The lowest δ level of NB¹¹⁺ at R = 1.1, by local energies

In atomic units and in the 3D continuum, one electron has h = −∇²/2 − 7/r₁ − 5/r₂, with the two centres fixed 1.1 apart. Bound its lowest energy E with angular momentum 2 about the axis.

Final and intermediate bounds are rounded outwards (lower ones down, upper ones up), with their coefficients and those of P rounded in the safe direction. Gaps come from the printed bounds.

1. The united atom. Giving the centres 7/12 and 5/12 of the kinetic energy makes h an average of two atoms of charge 12, whose lowest level here has n = 3: E ≥ −12²/18 = −8.

2. Separation. Put ξ = (r₁ + r₂)/1.1, η = (r₂ − r₁)/1.1, x = (1 − η)/2 and ψ = ρ²e^(2iφ)·(ξ + c)^σ·e^(βη − pξ)P(x), with σ = 13.2/(2p) − 3. Then hψ/ψ + 2p²/1.1² = (GP/P − f)/(2r₁r₂), where y = 1/(ξ + c),
f = σ[2pc + σ + 5 − 2(p(c² − 1) + c(σ + 2))y + (σ − 1)(c² − 1)y²] and GP = x(1 − x)(4(p² − β²)P + 4βP′ − P″) + (1 − 2x)((6β − 2.2)P − 3P′).
By Barta's inequality, P > 0 and GP ≥ P·max f prove that h, at angular momentum 2, is at least −2p²/R², with R the distance between the centres. P comes from the power series, and a polynomial is nonnegative on [0, 1] if its coefficients' running sums are. Here ρ and φ are cylindrical coordinates.
At p = 2.02, σ = 13.2/4.04 − 3 ≈ 0.26733, and c = 0.6 gives f ≤ 2.057 − 0.036y + 0.126y² ≤ 2.084 for 0 < y ≤ 1/1.6.
With β = 0.5, P = 1 − 0.5x + 1.3x² has GP − 2.084P = 0.216 − 0.0364x + 0.5484x² + 20.29888x³ − 19.91808x⁴, with running sums 0.216, 0.1796, 0.728, 21.02688, 1.1088.
So E ≥ −2·2.02²/1.1² ≥ −6.7445.
At p = 1.953, σ = 13.2/3.906 − 3 ≈ 0.37942, and c = 0.589 gives f ≤ 2.9140 − 0.0956y + 0.1538y² ≤ 2.9148 for 0 < y ≤ 1/1.589.
With β = 0.6, P = 1 − 0.51x + 0.94x² − 0.14x³ + 0.36x⁴ has GP − 2.9148P = 0.0152 − 0.014616x + 0.13666564x² + 0.0944842x³ + 2.34848912x⁴ + 2.444418x⁵ − 4.97406096x⁶, with running sums 0.0152, 0.000584, 0.13724964, 0.23173384, 2.58022296, 5.02464096, 0.05058.
So E ≥ −2·1.953²/1.1² ≥ −6.3045.
At p = 1.9428, σ = 13.2/3.8856 − 3 ≈ 0.39716, and c = 0.5851 gives f ≤ 3.04646 − 0.09919y + 0.15746y² ≤ 3.04656 for 0 < y ≤ 1/1.5851.
With β = 0.5, P = 1 − 0.749x + 1.023x² − 0.39x³ + 0.351x⁴ − 0.066x⁵ + 0.068x⁶ has GP − 3.04656P = 0.00044 + 0.0045608x + 0.00496412736x² + 0.00481480192x³ + 0.00914260032x⁴ + 0.00120749376x⁵ + 0.03801489088x⁶ + 0.96431690624x⁷ − 0.95865634048x⁸, with running sums 0.00044, 0.0050008, 0.00996492736, 0.01477972928, 0.0239223296, 0.02512982336, 0.06314471424, 1.02746162048, 0.06880528.
So E ≥ −2·1.9428²/1.1² ≥ −6.2388.

3. A trial state. Take ρ²e^(2iφ)·e^(−1.8ξ)Y with Y = 1 + 0.4η + 0.4η² + 0.1η³. The volume element is (ξ² − η²)dξ dη. So for charges Z₁ and Z₂ and a decay rate w in ξ, ⟨h⟩ = 2⟨w²(ξ² − 1) + (1 − η²)Y′²/Y² − R(Z₁ + Z₂)ξ − R(Z₁ − Z₂)η⟩/(R²⟨ξ² − η²⟩), with separate averages over ξ and η. The prefactor is harmonic, so it only changes the weights. The weight (ξ² − 1)²e^(−3.6ξ) on ξ > 1 gives ⟨ξ⟩ = 8059/4014 and ⟨ξ²⟩ = 52337/12042. Also
Y² = 1 + 0.8η + 0.96η² + 0.52η³ + 0.24η⁴ + 0.08η⁵ + 0.01η⁶ and (1 − η²)Y′² = 0.16 + 0.64η + 0.72η² − 0.16η³ − 0.79η⁴ − 0.48η⁵ − 0.09η⁶.
The weight (1 − η²)²Y² has mean 7582/12375 on |η| < 1, and gives ⟨η⟩ = 3252/26537, ⟨η²⟩ ≈ 0.168772 and ⟨(1 − η²)Y′²/Y²⟩ = 5158/26537. So
⟨h⟩ ≈ 2(1.8²·3.3462 + 0.194370 − 13.2·2.00772 − 2.2·0.122546)/(1.1²(4.34620 − 0.168772)), and ⟨h⟩ ≤ −6.2260.

Result: −6.2388 ≤ E ≤ −6.226. Relative to the trial state's total binding, 6.226, the gaps are 28.5% (united atom), 8.3% (P of degree 2), 1.3% (P of degree 4) and 0.21% (P of degree 6). Numerical separation gives −6.2275 (uncertified), 0.0113 above the lower bound and 0.0015 below the upper. At p = 1.9428, the best functions of ξ and η would have max f ≈ 3.032980 and min GP/P ≈ 3.061535 (uncertified), where the proof has 3.04656 for both.
With the centres' own energy 35/1.1, the total lies between 25.5793 and 25.5922, at least 28.3015 above the separated limit −49/18.